Bounding an observable with 2-RDM conditions: 4 electrons in 5 orbitals of the cation CB=[NH2+] with its C–B bond stretched to 2.80 Å

The cation CH₅BN⁺ (SMILES CB=[NH2+]), with its C–B bond stretched from 1.48 to 2.80 Å. Its heavy atoms lie in the xy plane. Bond lengths in Å: B–N 1.31. We keep 4 electrons in 5 localized RHF/cc-pVDZ orbitals, and freeze the other 18. Filled in the mean field: 1 = πy(B–N), 2 = σ(C–B). Empty: 3 = σ*(C–B), 4 = pz(B), 5 = π*(B–N).

H = Σ h_pq E_pq + ½ Σ (pq|rs)(E_pq E_rs − δ_qr E_ps), where E_pq = a_p†a_q + b_p†b_q, and a and b annihilate up and down electrons. Our bounds are for this finite model, defined by these rounded integrals, with h_pq = h_qp, (pq|rs) = (qp|rs) = (rs|pq) and all others zero. All energies are in millihartree.
h11 = −1757, h22 = −1548, h33 = −1097, h44 = −1456, h55 = −1412, h15 = 10, h23 = 179
(11|11) = 569, (11|22) = 257, (11|33) = 181, (11|44) = 349, (11|55) = 418, (22|22) = 439, (22|33) = 361, (22|44) = 390, (22|55) = 368, (33|33) = 531, (33|44) = 261, (33|55) = 248, (44|44) = 483, (44|55) = 420, (55|55) = 462
(12|12) = 7, (13|13) = 2, (14|14) = 6, (15|15) = 95, (23|23) = 103, (24|24) = 57, (25|25) = 49, (34|34) = 16, (35|35) = 15, (45|45) = 21
(11|15) = −107, (11|23) = −60, (22|15) = 57, (22|23) = −61, (33|15) = 33, (33|23) = 88, (44|15) = 42, (44|23) = −104, (55|15) = 15, (55|23) = −96
(12|13) = −3, (12|25) = 17, (12|35) = −9, (13|25) = −8, (13|35) = 5, (14|45) = 9, (15|23) = −19, (24|34) = −30, (25|35) = −26

We want two-sided bounds on A = S3·S5, the spin correlation of σ*(C–B) and π*(B–N), in the lowest singlet. Which conditions matter for it? The variational 2-RDM (two-electron reduced density matrix) lower bound, or bootstrap, is a semidefinite program. Its unknowns are the one- and two-body moments (expectation values), and it minimizes ⟨H⟩ under conditions that the true state meets. The moments that it finds, the minimizer, need not be those of any state. They can be taken real, and averaged over spin rotations and the changes of orbitals' signs that leave H unchanged. We start with the sum rules ⟨N⟩ = 4, ⟨E_pq N⟩ = 4⟨E_pq⟩ and ⟨S²⟩ = 0, and with ⟨O†O⟩ ≥ 0 for every O that removes two electrons (the P condition), adds two (Q) or moves one (G). To bound A, we minimize ⟨A⟩ or ⟨−A⟩ instead, with the ceiling ⟨H⟩ ≤ −4624.43, which is just above the energy of the trial state. At each step we try further conditions, going on to larger ones, up to a limit, if none gains much. We shortlist them by their results, and from that list keep the cheapest that narrows the range at least nine tenths as much as the best. Tables also give the gain in the energy bound.

For orbital 1, say, α1 = a1†a1, β1 = b1†b1, α1′ = 1 − α1, n1 = E11, m1 = 2 − n1, S1 is its spin, and z1, s1 and d1 project on zero, single and double occupation. A configuration lists the number of electrons in each orbital. We compare with a trial state, here the lowest singlet eigenvector, at −4624.441. Its main configurations, with their weights rounded down, are 22000 93.8%, 20200 2.6%, 02002 1.1%, 21100 0.77%, 20020 0.59%, 11101 0.39%. Numbers are computed in floating point unless they are called proved. Proved bounds are rounded outwards. Unproved energies and gains can be off by 1 in their last digit, as we round them so that they add up. Working uses the printed numbers, an expectation value given without working uses the unrounded moments, and a 0 may be a small number rounded.

The trial state has ⟨A⟩ = −0.00280. Adding λA to H, made Hermitian, would change its energy by λ⟨A⟩ − ½χλ² to second order, with χ = 0.00869 per hartree. So actual states with a small extra energy g can shift ⟨A⟩ by about √(2χg). P, Q and G bound the energy by −4626.963, which is g = 2.533 below the ceiling, and that suggests a range of ±0.00664. Diagonalizing H + λA for all λ shows that actual singlet states within that g shift it by −0.01034 and +0.00369 at most.

Step 1. The range is −0.01656 to 0.00541, a width of 0.02197. We always look at the end that is further from the trial state's value. Here that is the lower end, the minimizer of ⟨A⟩. We show a few of the moments, rounded, in units of 10⁻⁴. We mostly pick ones that differ a lot from the trial state's, or that A or a test below depends on.
moment | meaning | trial state | minimizer
d3 | σ*(C–B) doubly occupied | 270 | 259
m1m2 | holes in πy(B–N) times holes in σ(C–B) | 77 | 692
m2n3 | holes in σ(C–B) times electrons in σ*(C–B) | 1202 | 1508
m2n4 | holes in σ(C–B) times electrons in pz(B) | 241 | 316
S3·S5 | spin correlation of σ*(C–B) and π*(B–N) | −28 | −166
E52² | a pair from σ(C–B) to π*(B–N) | −958 | −1518
E51E32 | electrons from πy(B–N) to π*(B–N) and from σ(C–B) to σ*(C–B) | 784 | 1689
Against the trial state, the minimizer changes the terms of H that move no electrons by +11.80. Among the others, it saves most on moving two electrons from πy(B–N) and σ(C–B) to σ*(C–B) and π*(B–N) (−4.64), then a pair from σ(C–B) to π*(B–N) (−2.75), then an electron from πy(B–N) to π*(B–N) (−2.58).
With K = n3 + n4 + n5 electrons excited, ⟨K(K − 1)⟩/⟨K⟩ would be 1 for double excitations alone. It is 0.97 in the trial state and 1.51 in the minimizer, whose excitations come in larger bunches.

To find the numbered tests, we scan thousands of simple inequalities at the minimizer, and pick a few that it breaks, favouring short ones with a large estimated gain.

(1) X = α2′ + β2′ − α3 − β3 − α4 takes integer values, so X(X − 1) ≥ 0.
⟨½X(X − 1)⟩ = ⟨α3 + β3 + α4 + α2′β2′ − α2′α3 − β2′α3 − α2′β3 − β2′β3 − α2′α4 − β2′α4 + α3β3 + α3α4 + β3α4⟩ = 421 + 421 + 83 + 383 − 404 − 350 − 350 − 404 − 79 − 79 + 259 + 28 + 28 = −43, which is impossible. The trial state gives 24.6.

(2) X = m2 − n3, or 2 less the electrons in σ(C–B) and σ*(C–B), takes integer values, so X² ≥ X.
⟨X⟩ = ⟨m2 − n3⟩ = 1039 − 841 = 198
⟨X²⟩ = ⟨m2 + n3 + 2 z2 + 2 d3 − 2 m2n3⟩ = 1039 + 841 + 2(383) + 2(259) − 2(1508) = 148
⟨½X(X − 1)⟩ = ½(148) − ½(198) = −25, which is impossible. The trial state gives 85.

Erdahl's T1 condition is ⟨O†O + OO†⟩ ≥ 0 for any sum O of products of three annihilators. The three-body terms cancel.
(3) This tests the amplitude for moving a pair from σ(C–B) to pz(B) with the T1 operators u = a2b2a3, v = a3a4b4 and w = a3a5b5, writing (u,v) for ⟨u†v + vu†⟩.
(u,u) = ⟨α2β2α3 + α2′β2′α3′⟩ = ⟨α3 + α2′β2′ − α2′α3 − β2′α3⟩ = 421 + 383 − 404 − 350 = 50
(v,v) = ⟨α3α4β4 + α3′α4′β4′⟩ = ⟨1 − α3 − α4 − β4 + α3α4 + α3β4 + α4β4⟩ = 10000 − 421 − 83 − 83 + 28 + 28 + 83 = 9552
(w,w) = ⟨α3α5β5 + α3′α5′β5′⟩ = ⟨1 − α3 − α5 − β5 + α3α5 + α3β5 + α5β5⟩ = 10000 − 421 − 315 − 315 + 69 + 179 + 200 = 9397
(u,v) = ⟨a4†b4†b2a2⟩ = −865
(u,w) = ⟨a5†b5†b2a2⟩ = −759
(v,w) = ⟨a5†b5†b4a4⟩ = 79
For O = 14u + v + w, (O,O) = 196(50) + 9552 + 9397 + 28(−865) + 28(−759) + 2(79) = −16565, which is impossible. The trial state gives 1159.

T2 is like T1, but for products of a creator followed by two annihilators. Braces limit O to some orbitals. Three sets in braces give the orbitals for each of O's three factors. We can ask that a few orbitals have a positive reduced density matrix, with only the electron numbers and spins that the other orbitals can complete. Its higher moments are new unknowns, shared with any other condition on those orbitals. The Brillouin conditions are ⟨[H, E_pq]⟩ = 0, which holds in any eigenstate.
A condition's cost is its number of Lagrange multipliers: one for an equation or inequality, and r(r + 1)/2 for each spin block with r rows, which makes 1000 for P, Q and G.
To search for good orbitals for a type of condition, we estimate the gains of many choices for the end that we look at, solve with up to three of the most promising, and list the best for that end. Other candidates may just take the orbitals of a numbered test. In all we solve with 17 conditions, and list 9.
condition | cost | energy gain | least ⟨A⟩ | greatest ⟨A⟩ | width
(2) alone | 1 | 0.000 | −0.01638 | 0.00541 | 0.02179
(1) alone | 1 | 0.039 | −0.01560 | 0.00541 | 0.02101
T1 on {1,5} | 3 | 0.088 | −0.01646 | 0.00493 | 0.02139
Brillouin conditions | 10 | 0.000 | −0.01652 | 0.00541 | 0.02193
(2) for every choice of orbitals | 10 | 0.000 | −0.01638 | 0.00541 | 0.02179
density matrix of {3,4} | 15 | 0.046 | −0.01576 | 0.00507 | 0.02083
T2 on {3,4} | 39 | 0.027 | −0.01633 | 0.00514 | 0.02147
T1 on {3}{2,4,5}{2,4,5} | 51 | 0.791 | −0.01241 | 0.00401 | 0.01642
T1 on {1}{1,2,5}{2,3,5} | 72 | 0.654 | −0.01391 | 0.00321 | 0.01712
The Brillouin conditions close 0% of the energy gap, and under 1% of the range. We keep T1 on {3}{2,4,5}{2,4,5}.

Step 2. We look at the lower end, the minimizer of ⟨A⟩.
moment | meaning | trial state | minimizer
d5 | π*(B–N) doubly occupied | 145 | 176
m1m2 | holes in πy(B–N) times holes in σ(C–B) | 77 | 429
S3·S5 | spin correlation of σ*(C–B) and π*(B–N) | −28 | −124
S4·S5 | spin correlation of pz(B) and π*(B–N) | 0 | 9
E51E32 | electrons from πy(B–N) to π*(B–N) and from σ(C–B) to σ*(C–B) | 784 | 1457
⟨K(K − 1)⟩/⟨K⟩ is 1.33, against 0.97 in the trial state.

(4) This tests the amplitude for moving an electron from σ(C–B) to σ*(C–B) with the T2 operators u = b5†a3a5, v = b1†a1a3 and w = b5†a2a5.
(u,u) = ⟨α3α5β5′ + α3′α5′β5⟩ = ⟨β5 + α3α5 − α3β5 − α5β5⟩ = 262 + 57 − 140 − 176 = 3
(v,v) = ⟨α1β1′α3 + α1′β1α3′⟩ = ⟨α1′ − α1′β1′ − α1′α3 + β1′α3⟩ = 256 − 159 − 89 + 76 = 84
(w,w) = ⟨α2α5β5′ + α2′α5′β5⟩ = ⟨α5 − α2′α5 + α2′β5 − α5β5⟩ = 262 − 119 + 138 − 176 = 105
(u,v) = ⟨a1†b5†b1a5⟩ = 29
(u,w) = ⟨a3†a2α5 − a3†a2β5⟩ = 25 − 70 = −45
(v,w) = 0
For O = 3u − v + w, (O,O) = 9(3) + 84 + 105 − 6(29) + 6(−45) − 2(0) = −228, which is impossible. The trial state gives 16.6.

(5) The spin of π*(B–N) can couple to pz(B) only while that holds one electron, and S4·S5 is −¾ in a singlet and ¼ in a triplet. So S4·S5 ≤ ¼ s4.
⟨¼ s4 − S4·S5⟩ = ¼(1) − 9 = −8.75, which is impossible. The trial state gives 0.

T2′ extends T2 by letting each of its two squares add its own single annihilators, on any of the same orbitals, to O. Doublet or quartet limits O to that spin.
We solve with 12 conditions, and list 8.
condition | cost | energy gain | least ⟨A⟩ | greatest ⟨A⟩ | width
(5) alone | 1 | 0.001 | −0.01226 | 0.00401 | 0.01627
(4) with any coefficients | 6 | 0.343 | −0.01011 | 0.00383 | 0.01394
Brillouin conditions | 10 | 0.000 | −0.01237 | 0.00401 | 0.01638
density matrix of {4,5} | 15 | 0.001 | −0.01226 | 0.00400 | 0.01626
quartet T2 on {2,3,5}†{1,5}{2,5} | 45 | 0.961 | −0.00840 | 0.00133 | 0.00973
quartet T1 | 55 | 0.000 | −0.01241 | 0.00401 | 0.01642
T1 on {1}{1,2,5}{2,3,5} | 72 | 0.469 | −0.00964 | 0.00238 | 0.01202
T2′ on {2,3}†{1}{1,5} | 108 | 0.013 | −0.01157 | 0.00252 | 0.01409
We keep quartet T2 on {2,3,5}†{1,5}{2,5}.

Step 3. We look at the lower end, the minimizer of ⟨A⟩. The unit is now 10⁻⁵.
moment | meaning | trial state | minimizer
m1m2 | holes in πy(B–N) times holes in σ(C–B) | 772 | 2925
S2·S4 | spin correlation of σ(C–B) and pz(B) | 0 | −36
S3·S5 | spin correlation of σ*(C–B) and π*(B–N) | −280 | −840
E51E32 | electrons from πy(B–N) to π*(B–N) and from σ(C–B) to σ*(C–B) | 7836 | 11235
E52E35 | electrons from σ(C–B) to π*(B–N) and from π*(B–N) to σ*(C–B) | 70 | 609
⟨K(K − 1)⟩/⟨K⟩ is 1.21, against 0.97 in the trial state.

(6) This tests the amplitude for moving an electron from σ(C–B) to σ*(C–B) with the T2 operators u = b5†a3a5 and v = b3†a2a3.
(u,u) = ⟨α3α5β5′ + α3′α5′β5⟩ = ⟨β5 + α3α5 − α3β5 − α5β5⟩ = 2288 + 113 − 672 − 1622 = 107
(v,v) = ⟨α2α3β3′ + α2′α3′β3⟩ = ⟨α3 − α2′α3 + α2′β3 − α3β3⟩ = 3862 − 3714 + 3148 − 2792 = 504
(u,v) = ⟨a5†b3†b5a2⟩ = 373
For O = 2u − v, (O,O) = 4(107) + 504 − 4(373) = −560, which is impossible. The trial state gives 214.

(7) The spin of pz(B) can't pair fully with πy(B–N) and σ(C–B) at once. They have spin j ≤ 1, and its product with a spin ½ is at least −(j + 1)/2. So S4·(S1 + S2) ≥ −s4.
⟨s4 + S1·S4 + S2·S4⟩ = 52 + (−32) + (−36) = −16, which is impossible. The trial state gives 0.

The stability condition is ⟨[O†, [H, O]]⟩ ≥ 0 for every combination O of the E_pq, which keeps N and S and so can't lower the energy.
We solve with 12 conditions, and list 8.
condition | cost | energy gain | least ⟨A⟩ | greatest ⟨A⟩ | width
(7) alone | 1 | 0.004 | −0.00835 | 0.00133 | 0.00968
(6) with any coefficients | 3 | 0.029 | −0.00771 | 0.00133 | 0.00904
Brillouin conditions | 10 | 0.000 | −0.00839 | 0.00133 | 0.00972
(7) for every choice of orbitals | 30 | 0.004 | −0.00835 | 0.00130 | 0.00965
T1 on {1,2,5} | 37 | 0.096 | −0.00787 | 0.00118 | 0.00905
T1 on {1,5}{1,5}{2,3} | 39 | 0.236 | −0.00759 | −0.00033 | 0.00726
T2 on {1,5}†{1,5}{2,3} | 172 | 0.332 | −0.00677 | −0.00050 | 0.00627
stability condition | 325 | 0.000 | −0.00840 | 0.00133 | 0.00973
We keep T2 on {1,5}†{1,5}{2,3}.

Step 4. We look at the lower end, the minimizer of ⟨A⟩. The unit is now 10⁻⁴.
moment | meaning | trial state | minimizer
m1n4 | holes in πy(B–N) times electrons in pz(B) | 4 | 211
m1n5 | holes in πy(B–N) times electrons in π*(B–N) | 549 | 656
n4n5 | electrons in pz(B) times electrons in π*(B–N) | 4 | 201
S3·S5 | spin correlation of σ*(C–B) and π*(B–N) | −28 | −68
E31E52 | electrons from πy(B–N) to σ*(C–B) and from σ(C–B) to π*(B–N) | 410 | 776
⟨K(K − 1)⟩/⟨K⟩ is 1.25, against 0.97 in the trial state.

(8) This tests the amplitude for moving a pair from σ(C–B) to π*(B–N) with the T1 operators u = a1a5b5, v = a1b1a5 and w = a1a2b2.
(u,u) = ⟨α1α5β5 + α1′α5′β5′⟩ = ⟨α1′ − α1′α5 − α1′β5 + α5β5⟩ = 197 − 175 − 153 + 154 = 23
(v,v) = ⟨α1β1α5 + α1′β1′α5′⟩ = ⟨α5 + α1′β1′ − α1′α5 − β1′α5⟩ = 216 + 136 − 175 − 153 = 24
(w,w) = ⟨α1α2β2 + α1′α2′β2′⟩ = ⟨1 − α1′ − α2′ − β2′ + α1′α2′ + α1′β2′ + α2′β2′⟩ = 10000 − 197 − 453 − 453 + 58 + 96 + 371 = 9422
(u,v) = ⟨b5†b1α1′ − b5†b1α5⟩ = −57 − (−48) = −9
(u,w) = ⟨a5†b5†b2a2⟩ = −493
(v,w) = ⟨−a5†b1†b2a2⟩ = −14
For O = 19u + 6v + w, (O,O) = 361(23) + 36(24) + 9422 + 228(−9) + 38(−493) + 12(−14) = −2365, which is impossible. The trial state gives 766.

(9) This tests the amplitude for moving a pair from σ*(C–B) to pz(B) with the T2 operators u = b4†a3a5 and v = b3†a4a5.
(u,u) = ⟨α3β4′α5 + α3′β4α5′⟩ = ⟨β4 − α3β4 + α3α5 − β4α5⟩ = 67 − 3 + 3 − 51 = 16
(v,v) = ⟨β3′α4α5 + β3α4′α5′⟩ = ⟨β3 − β3α4 − β3α5 + α4α5⟩ = 367 − 3 − 48 + 49 = 365
(u,v) = ⟨−a4†b4†b3a3⟩ = −130
For O = 3u + v, (O,O) = 9(16) + 365 + 6(−130) = −271, which is impossible. The trial state gives 157.

We solve with 13 conditions, and list 10. From a long list like this one we also drop some at random, but never the best of all for that end.
condition | cost | energy gain | least ⟨A⟩ | greatest ⟨A⟩ | width
(9) alone | 1 | 0.083 | −0.00661 | −0.00053 | 0.00608
(9) with any coefficients | 3 | 0.088 | −0.00659 | −0.00053 | 0.00606
Brillouin conditions | 10 | 0.000 | −0.00677 | −0.00050 | 0.00627
density matrix of {3,4} | 15 | 0.001 | −0.00673 | −0.00050 | 0.00623
T1 on {1,2,5} | 37 | 0.022 | −0.00658 | −0.00052 | 0.00606
(8) for every choice of orbitals | 60 | 0.015 | −0.00664 | −0.00051 | 0.00613
doublet T1 on {4}{1,5}{1,2,3,5} | 78 | 0.053 | −0.00662 | −0.00058 | 0.00604
T2 on {3,4}†{1,5}{3,4} | 172 | 0.105 | −0.00647 | −0.00057 | 0.00590
density matrices of {1,4,5} and {3,4,5} | 182 | 0.217 | −0.00567 | −0.00105 | 0.00462
stability condition | 325 | 0.000 | −0.00677 | −0.00050 | 0.00627
We keep the density matrices of {1,4,5} and {3,4,5}.

For comparison, we add whole conditions to P, Q and G in place of ours.
condition | cost | energy gap | width | width with the Brillouin conditions too
all of T1 | 875 | 0.378 | 0.00574 | 0.00573
all of T2′ | 10455 | 0.002 | 0.00093 | 0.00093

For the conditions that we kept, the Lagrange multipliers write A and −A as constants plus terms with nonnegative expectation values (sum-of-squares certificates, too long to print). Rounding them and the trial state, checking in exact arithmetic and rounding the result outwards proves −0.00568 ≤ ⟨A⟩ ≤ −0.00105.